Gap between bands 1 and 2 in the continuum model of graphene twisted by 1.1°

Write wave vectors in the basis of two unit moiré reciprocal vectors, the second 60° anticlockwise of the first, so that G has integer entries and K = (1/3, 1/3). In one valley and in meV, layer 1 has 330 σ·p with p = k + G + K, and layer 2 has 330 σ·p with p = k + G − K. Tunnelling from 2 to 1 is T = Σ (110 σ·n) exp(iq·r), over q = (−1/3, −1/3), (2/3, −1/3), (−1/3, 2/3), where n is q's direction turned anticlockwise by 90°. Number the bands in order as …, −1, 1, …, continuing from the bare cones. Bound Δ = min E₂(k) − max E₁(k).

Bounds, including those on ‖W‖ and |k| below, are rounded outwards (lower ones down, upper ones up). Percentages and bounds on Δ come from the printed numbers.

T has two off-diagonal entries, each 110 times a sum of three phases. So W, which is all of H but the kinetic term, has ‖W‖ ≤ 3×110 = 330.

H has no lowest level, so a truncated matrix A gives no bound by itself. In the window |E| < 180, and for |k| ≤ 0.578, an omitted wave keeps a margin d = 330(|G ± K| − 0.578) − 330 − 180. If every d is positive, the omitted block of H − E has an inverse between ±1/d, even while W is being switched on. So by the Schur complement, with N states kept, bands 1 and 2 lie between levels N/2 + 1 and N/2 + 2 of A − R and the same levels of A + R, where R = Σ W|p⟩⟨p|W/d over the omitted states. A bound counts only if it falls inside the window. Where a coarse search puts the edges:

states | least d | E₁ at Γ, in A | certified | E₂ at Γ, in A | certified
24 | 330(√(7/3) − 0.578) − 510 ≈ −197 | 2.1 | no bound | 105.4 | no bound
48 | 330(√(13/3) − 0.578) − 510 ≈ −14 | 2.0 | no bound | 105.0 | no bound
108 | 330(√(25/3) − 0.578) − 510 ≈ 252 | 2.07 | [2.07, 2.08] | 105.08 | [105.08, 105.09]

In A, E₁ is too low with 48 states, and E₂ is too low with 48 states and too high with 24 states. Threefold rotations leave 1/3 of the zone, a polygon with corners Γ = (0, 0), M′ = (1/2, −1/2), M = (0, 1/2), K′ = (2/3, −1/3) and K = (1/3, 1/3).

k | bare cones | E₁ | E₂
Γ | 191, 191 | [2, 3] | [105, 106]
M′ | 95, 95 | [0, 1] | [137, 138]
K | 0, 191 | [−1, 1] | [150, 151]
K′ | 0, 191 | [−1, 1] | [150, 151]

A is affine in k. On a triangle, the top Ritz value of A + R in the centre's states up to band 1 is convex, and so greatest at a corner. Six triangles give E₁ ≤ 31:

corners | top Ritz value there
Γ, M, (1/6, 1/6) | 24, 19, 5
Γ, (1/3, −1/6), K | 24, 13, 31
Γ, M′, (1/3, −1/6) | 24, 19, 5
(1/6, 1/6), M, K | 9, 8, 7
(1/3, −1/6), M′, K′ | 9, 8, 7
(1/3, −1/6), K′, K | 11, 16, 29

For E₂, add to A − R a large multiple of the projector on the centre's states up to band 1. By its rank, the least eigenvalue is still at most the level that bounds E₂. That is concave, and so least at a corner. Six triangles give E₂ ≥ 81:

corners | least eigenvalue there
Γ, M, (1/6, 1/6) | 81, 123, 121
Γ, (1/3, −1/6), K | 81, 110, 125
Γ, M′, (1/3, −1/6) | 81, 123, 121
(1/6, 1/6), M, K | 118, 129, 146
(1/3, −1/6), M′, K′ | 118, 129, 146
(1/3, −1/6), K′, K | 115, 137, 120

Conversely, E₁ ≥ 2.070 at Γ and E₂ ≤ 105.083 there too, so Δ ≤ 103.013. The slack is the distance to that, as a share of its size. Now bisect the worst cell repeatedly, each half keeping its parent's bound if that is better.

triangles | max E₁ ≤ | min E₂ ≥ | Δ ≥ | slack | time
6 + 6 | 31 | 81 | 50 | 51% | 0.3 s
24 + 24 | 8.2 | 104.1 | 95.9 | 6.9% | 1.2 s
100 + 100 | 2.95 | 105.08 | 102.13 | 0.86% | 5.0 s
400 + 100 | 2.083 | 105.081 | 102.998 | 0.015% | 12 s

So 102.998 ≤ Δ ≤ 103.013 meV. Discarding the cells whose bounds rule them out puts the maximum within 0.11 of Γ and the minimum within 0.0046 of Γ, up to symmetry.